Binary alloy on the compressed body-centred tetragonal lattice, with V₁, V₂, V₃ and V₅

The infinite compressed body-centred tetragonal lattice consists of the integer points (x, y, z) with all three coordinates even or all odd, with metric R² = 2x² + 2y² + z². Each site has an occupation n = 0 or 1, and H = Σ V nᵢnⱼ, counting each pair once, with couplings labelled by symmetry class. A solute atom has n = 1, and a host atom n = 0.

class | R² | example | pairs per site
1 | 4 | (0,0,0) to (0,0,2) | 1
2 | 5 | (0,0,0) to (1,1,1) | 4
3 | 8 | (0,0,0) to (2,0,0) | 2
5 | 13 | (0,0,0) to (1,1,3) | 4

Bound the least energy per site E₀ at each concentration θ from 0 to 1/2, for (V₁, V₂, V₃, V₅) = (20, 13, 11, 9), (5, 4, 2, −2), (12, 5, 6, −1), (5, 3, 3, −1), (6, 2, 3, −2) and (3, −1, 1, 1).

With spatial averages θ = ⟨n⟩ and P = ⟨nᵢnⱼ⟩, the energy per site is E = V₁P₁ + 4V₂P₂ + 2V₃P₃ + 4V₅P₅. An inequality that holds in every state of a small cluster can be averaged over all the cluster's symmetry images. That makes it a linear constraint on these moments in any configuration, periodic or not. Below, a, b, c, … are the values on a cluster's sites, in order, and brackets give the classes of their pairs. Coexisting domains of two structures attain the chord between their points (θ, E). Kanamori's method proves a chord to be E₀ by writing E minus the chord as a sum of nonnegative terms.

For (20, 13, 11, 9), E = 20P₁ + 52P₂ + 22P₃ + 36P₅. A search of periodic cells suggests these structures, with moments (θ, P₁, P₂, P₃, P₅):
I: the pure host; (0, 0, 0, 0, 0); E = 0
II: solute atoms only where x + y + z ≡ 0 mod 4 (4-site cell, space group I4/mmm); (1/4, 0, 0, 0, 0); E = 0
III: solute atoms only where x ≡ 0 mod 2 (2-site cell, space group P4/mmm); (1/2, 1/2, 0, 1/2, 0); E = 21

Chord I–II is exact, as E = 20P₁ + 52P₂ + 22P₃ + 36P₅ ≥ 0.
On the tetrahedron a (0,0,0), b (2,0,0), c (1,−1,3), d (1,1,3) [ab, cd in class 3; ac, ad, bc, bd in 5], the integer N = a+b+c+d has ⟨N⟩ = 4θ and ⟨N²⟩ = 4θ + 4P₃ + 8P₅, so (N−1)(N−2) ≥ 0 gives L₁ = 1 − 4θ + 2P₃ + 4P₅ ≥ 0.
On the tetrahedron a (1,1,−1), b (0,0,0), c (2,0,0), d (1,1,1) [ad in 1; ab, ac, bd, cd in 2; bc in 3], N = a+b+c+d has ⟨N⟩ = 4θ and ⟨N²⟩ = 4θ + 2P₁ + 8P₂ + 2P₃, so (N−1)(N−2) ≥ 0 gives L₂ = 1 − 4θ + P₁ + 4P₂ + P₃ ≥ 0.
On the parallelogram a (1,1,−1), b (0,0,0), c (1,1,1), d (0,0,2) [ac, bd in 1; ab, bc, cd in 2; ad in 5], N = a+b+c+d has ⟨N⟩ = 4θ and ⟨N²⟩ = 4θ + 4P₁ + 6P₂ + 2P₅, so (N−1)(N−2) ≥ 0 gives L₃ = 1 − 4θ + 2P₁ + 3P₂ + P₅ ≥ 0.
Chord II–III is exact, as E − (84θ − 21) = (33/5)L₁ + (44/5)L₂ + (28/5)L₃ + 4P₅ ≥ 0.

The formation energies E − 130θ are −65/2 (II) and −44 (III). A linear program at fixed θ also bounds E₀, starting from the range that the one-site moment leaves each term alone (Fréchet's inequalities). The table gives its bound at the θ of II and III as larger clusters are admitted, and the worst gap there, relative to the 23/2 by which III beats a random arrangement with the same θ, which has E = 65/2.

θ | 1/4 | 1/2 | gap
each term alone (Fréchet) | 0 | 0 | 183%
plus L on ≤ 4 sites | 0 | 21 | 0

For (5, 4, 2, −2), E = 5P₁ + 16P₂ + 4P₃ − 8P₅. The candidates are:
I: θ = 0, E = 0
IV: solute atoms only where z ≡ 0 mod 3 (3-site cell, space group I4/mmm); (1/3, 0, 0, 1/3, 1/3); E = −4/3
V: host atoms only where z ≡ 0 mod 3 (3-site cell, space group I4/mmm); (2/3, 1/3, 1/3, 2/3, 2/3); E = 13/3

On (0,0,0), (2,0,0), (1,1,3) [ab in 3; ac, bc in 5], (a+b−c)(a+b−c−1) ≥ 0 gives L₄ = θ + P₃ − 2P₅ ≥ 0.
Chord I–IV is exact, as E + 4θ = 4L₄ + 5P₁ + 16P₂ ≥ 0.
On (0,0,0), (1,1,1), (0,0,2) [ac in 1; ab, bc in 2], (a+b+c−1)(a+b+c−2) ≥ 0 gives L₅ = 1 − 3θ + P₁ + 2P₂ ≥ 0.
On (0,0,0), (1,1,1), (2,0,2) [ab, bc in 2; ac in a further class 4, with R² = 12], (a+b+c−1)(a+b+c−2) ≥ 0 gives 1 − 3θ + 2P₂ + P₄ ≥ 0. On a (0,0,0), b (2,0,0), c (0,0,2), d (1,−1,3), e (1,1,3) [ac in 1; cd, ce in 2; ab, de in 3; bc in 4; ad, ae, bd, be in 5], N = c+d+e−a−b has ⟨N⟩ = θ and ⟨N²⟩ = 5θ − 2P₁ + 4P₂ + 4P₃ − 8P₅ − 2P₄, so N(N−1) ≥ 0 gives 2θ − P₁ + 2P₂ + 2P₃ − 4P₅ − P₄ ≥ 0. Adding these two cancels P₄ and leaves L₆ = 1 − θ − P₁ + 4P₂ + 2P₃ − 4P₅ ≥ 0.
Chord IV–V is exact, as E − (17θ − 7) = 2L₄ + 6L₅ + L₆ ≥ 0.

For (12, 5, 6, −1), E = 12P₁ + 20P₂ + 12P₃ − 4P₅. The candidates are:
I: θ = 0, E = 0
VI: solute atoms only where 3x + 3y + 2z ≡ 0 mod 12 (6-site cell, space group Cmmm); (1/6, 0, 0, 0, 1/12); E = −1/3
II: θ = 1/4, E = 0
VII: solute atoms only where x + y + z ≡ 0 mod 3 (3-site cell, space group C2/m); (1/3, 0, 1/12, 0, 1/6); E = 1
VIII: solute atoms only where x + y + z ≡ 0, 1 mod 4 (4-site cell, space group I4₁/amd); (1/2, 0, 1/4, 0, 1/4); E = 4

Chord I–VI is exact, as E + 2θ = 2L₄ + 12P₁ + 20P₂ + 10P₃ ≥ 0.
On a (1,1,−1), b (0,0,0), c (2,0,0), d (1,−1,1), e (1,1,1), f (0,0,2), g (2,0,2), add these lines, whose means follow the arrows:
  2a − (b + c + d + e + f + g) → −4θ
  bf + cg → 2P₁
  3(df + dg) + bd + be + cd + ce + ef + eg → 12P₂
  3fg + bc + de → 5P₃
  −2(af + ag) → −4P₅
  bg + cf − 2ad → 0, in class 4
Over 2⁷ states the least sum is −1, so L₇ = 1 − 4θ + 2P₁ + 12P₂ + 5P₃ − 4P₅ ≥ 0.
Chord VI–II is exact, as E − (4θ − 1) = L₇ + 10P₁ + 8P₂ + 7P₃ ≥ 0.
Chord II–VII is exact, as E − (12θ − 3) = 2L₂ + L₇ + 8P₁ + 5P₃ ≥ 0.
Chord VII–VIII is exact, as E − (18θ − 5) = 5L₂ + 2L₄ + 7P₁ + 5P₃ ≥ 0.
The formation energies E − 40θ are −7 (VI), −10 (II), −37/3 (VII) and −16 (VIII). At θ = 1/2 the linear program's bound, with Fréchet's inequalities always kept, drops from 4 to 7/2 without L₄. No other single L matters there.

For (5, 3, 3, −1), E = 5P₁ + 12P₂ + 6P₃ − 4P₅. The candidates are:
I: θ = 0, E = 0
VI: θ = 1/6, E = −1/3
VII: θ = 1/3, E = 1/3
VIII: θ = 1/2, E = 2

Chord I–VI is exact, as E + 2θ = 2L₄ + 5P₁ + 12P₂ + 4P₃ ≥ 0.
Chord VI–VII is exact, as E − (4θ − 1) = L₇ + 3P₁ + P₃ ≥ 0.
Chord VII–VIII is exact, as E − (10θ − 3) = 3L₂ + 2L₄ + 2P₁ + P₃ ≥ 0.
The formation energies E − 19θ are −7/2 (VI), −6 (VII) and −15/2 (VIII). At θ = 1/2 the linear program's bound drops from 2 to 11/6 without L₂ and 3/2 without L₄. No other single L matters there.

For (6, 2, 3, −2), E = 6P₁ + 8P₂ + 6P₃ − 8P₅. The candidates are:
I: θ = 0, E = 0
VI: θ = 1/6, E = −2/3
IV: θ = 1/3, E = −2/3
VIII: θ = 1/2, E = 0

Chord I–VI is exact, as E + 4θ = 4L₄ + 6P₁ + 8P₂ + 2P₃ ≥ 0.
Chord VI–IV is exact, as E + 2/3 = (8/3)L₄ + (2/3)L₇ + (14/3)P₁ ≥ 0.
Chord IV–VIII is exact, as E − (4θ − 2) = 2L₂ + 4L₄ + 4P₁ ≥ 0.
The formation energies E − 12θ are −8/3 (VI), −14/3 (IV) and −6 (VIII). At θ = 1/2 the linear program's bound drops from 0 to −1 without L₄. No other single L matters there.

For (3, −1, 1, 1), E = 3P₁ − 4P₂ + 2P₃ + 4P₅. The candidates are:
I: θ = 0, E = 0
IX: solute atoms only where 3x + 3y + z ≡ 0, 1, 8 mod 12 (12-site cell, space group I-4m2); (1/4, 0, 1/12, 0, 0); E = −1/3
X: solute atoms only where x − z ≡ 0 mod 3 (3-site cell, space group C2/m); (1/3, 0, 1/6, 1/6, 0); E = −1/3
VIII: θ = 1/2, E = 0

On a (1,−1,−1), b (1,1,−1), c (0,0,0), d (2,0,0), e (1,−1,1), f (1,1,1), g (0,0,2), k (2,0,2), add:
  c + d + e + f → 4θ
  ae + bf + cg + dk → 4P₁
  −(ac + ad + bc + bd + ce + cf + de + df + eg + ek + fg + fk) → −12P₂
  ab + cd + ef + gk → 4P₃
  ag + ak + bg + bk → 4P₅
Over 2⁸ states the least sum is 0, so L₈ = θ + P₁ − 3P₂ + P₃ + P₅ ≥ 0.
Chord I–IX is exact, as E + (4/3)θ = (4/3)L₈ + (5/3)P₁ + (2/3)P₃ + (8/3)P₅ ≥ 0.
Chord IX–X is exact, as E + 1/3 = (1/3)L₁ + (4/3)L₈ + (5/3)P₁ + (4/3)P₅ ≥ 0.
On the sites of L₅, (a−b+c)(a−b+c−1) ≥ 0 gives L₉ = θ + P₁ − 2P₂ ≥ 0.
Chord X–VIII is exact, as E − (2θ − 1) = L₁ + 2L₉ + P₁ ≥ 0.
The formation energies E − 5θ are −19/12 (IX), −2 (X) and −5/2 (VIII). At θ = 1/2 the linear program's bound drops from 0 to −7/18 without L₁ and −1/3 without L₉. No other single L matters there.

The searches whose results were kept took 0.2 s, with candidate clusters and inequalities already listed.